Γ₈⊗(e + t₂) Jahn–Teller model: bounds on ⟨N⟩

An electronic quartet is coupled to five degenerate vibrations aᵢ through Hermitian 4×4 matrices with ΓᵢΓₖ + ΓₖΓᵢ = 2δᵢₖ. Their number of quanta, N = Σaᵢ†aᵢ, has no cut-off, and in units of one quantum
H = N + 1.5ΣᵢΓᵢ(aᵢ + aᵢ†).
Enclose ⟨N⟩ in the lowest of the states that H connects to a state with no quanta.

Bounds are rounded outwards (lower ones down, upper ones up), and pivots are rounded down. Widths come from the printed numbers.

With A = ΣΓᵢaᵢ, anticommutation gives AA† + A†A = 2N + 5. So repeated A† generates a chain from N = 0, along which A†A takes the values 0, 5, 2, 7, 4, …. In this chain d(n) = ⟨n|H|n⟩ and β(n) = ⟨n−1|H|n⟩², counting sites from 0.
d(2j) = 2j, β(2j) = 2.25(2j).
d(2j+1) = 2j + 1, β(2j+1) = 2.25(2j+5).
Thus d = 0, 1, 2, 3, 4, 5, 6, 7, … and β = 0, 11.25, 4.5, 15.75, 9, 20.25, 13.5, 24.75, ….

The lowest state is a trial state for H + εN, whose lowest level therefore obeys E(ε) ≤ E(0) + ε⟨N⟩. So E(0) is needed from above, and E(±ε) from below. The state ψ = (178, −200, 167, −136, 85, −56, 30, −17, 8, −4, 1) has Σψ² = 129700 and Σdψ² = 40000 + 55778 + 55488 + 28900 + 15680 + 5400 + 2023 + 512 + 144 + 10 = 203935, and the links subtract 2(35600√11.25 + 33400√4.5 + 22712√15.75 + 11560√9 + 4760√20.25 + 1680√13.5 + 510√24.75 + 136√18 + 32√29.25 + 4√22.5) ≥ 691945, so ⟨H⟩ ≤ (203935 − 691945)/129700 ≤ −3.7626. Its own value of N, (40000 + 55778 + 55488 + 28900 + 15680 + 5400 + 2023 + 512 + 144 + 10)/129700 ≈ 1.57, is no bound.

For ε = 0.05, d(2j) = 2.1j and d(2j+1) = 2.1j + 1.05. For any weight q > 0, a link can lower the energy by at most qψ(n)² + (β/q)ψ(n−1)², by a completed square. So H ≥ diag R, with R(n) = d(n) − q(n) − β(n+1)/q(n+1) and q(0) = 0. The weights q(2j) = 0.75(2j) and q(2j+1) = 0.625(2j+5) give
R(2j) = 2.1j − 0.75(2j) − 3.6 = 0.6j − 3.6,
R(2j+1) = 2.1j + 1.05 − 0.625(2j+5) − 3 = 0.85j − 5.075.
Beyond site 10, R(n) ≥ R(11) = −0.825 ≥ x = −3.6878, so there the pivots of H − x, eliminated inwards by p(n) = d(n) − x − β(n+1)/p(n+1), are at least q(n). From q(11) = 9.375, rounding down:
p(10): 14.1878 − 33.75/9.375 → 10.5878
p(9): 13.1378 − 22.5/10.5878 → 11.0127
p(8): 12.0878 − 29.25/11.0127 → 9.4317
p(7): 11.0378 − 18/9.4317 → 9.1293
p(6): 9.9878 − 24.75/9.1293 → 7.2767
p(5): 8.9378 − 13.5/7.2767 → 7.0825
p(4): 7.8878 − 20.25/7.0825 → 5.0286
p(3): 6.8378 − 9/5.0286 → 5.048
p(2): 5.7878 − 15.75/5.048 → 2.6677
p(1): 4.7378 − 4.5/2.6677 → 3.0509
p(0): 3.6878 − 11.25/3.0509 → 0.0003
All are positive, so E(0.05) ≥ −3.6878.

For ε = −0.05, d(2j) = 1.9j and d(2j+1) = 1.9j + 0.95. The same q gives R(2j) = 0.4j − 3.6 and R(2j+1) = 0.65j − 5.175. Beyond site 10, R(n) ≥ R(11) = −1.925 ≥ x = −3.8453, and from q(11) = 9.375:
p(10): 13.3453 − 33.75/9.375 → 9.7453
p(9): 12.3953 − 22.5/9.7453 → 10.0864
p(8): 11.4453 − 29.25/10.0864 → 8.5453
p(7): 10.4953 − 18/8.5453 → 8.3888
p(6): 9.5453 − 24.75/8.3888 → 6.5949
p(5): 8.5953 − 13.5/6.5949 → 6.5482
p(4): 7.6453 − 20.25/6.5482 → 4.5528
p(3): 6.6953 − 9/4.5528 → 4.7184
p(2): 5.7453 − 15.75/4.7184 → 2.4073
p(1): 4.7953 − 4.5/2.4073 → 2.9259
p(0): 3.8453 − 11.25/2.9259 → 0.0003
So E(−0.05) ≥ −3.8453.

Hence ⟨N⟩ ≥ (−3.6878 + 3.7626)/0.05 = 1.496 and ⟨N⟩ ≤ (−3.7626 + 3.8453)/0.05 = 1.654. With more digits in the energies, and ⟨N⟩ ≈ 1.57 as the scale:
last site kept | ε | lower | upper | width/⟨N⟩
5 | ±0.1 | 0.88 | 2.54 | 1.1
5 | ±0.01 | −5.0 | 8.4 | 8.5
5 | ±0.001 | −66 | 69 | 86
10 | ±0.1 | 1.43 | 1.75 | 0.20
10 | ±0.01 | 1.549 | 1.593 | 0.028
10 | ±0.001 | 1.50 | 1.65 | 0.096
17 | ±0.1 | 1.43 | 1.74 | 0.20
17 | ±0.01 | 1.555 | 1.586 | 0.020
17 | ±0.001 | 1.5688 | 1.5718 | 0.0019

The curvature −E″(0) ≈ 3.0 adds about 3.0|ε| to the width at small ε, while errors in the energies are divided by |ε|. From the row with last site 17 and ε = ±0.001, 1.5688 ≤ ⟨N⟩ ≤ 1.5718.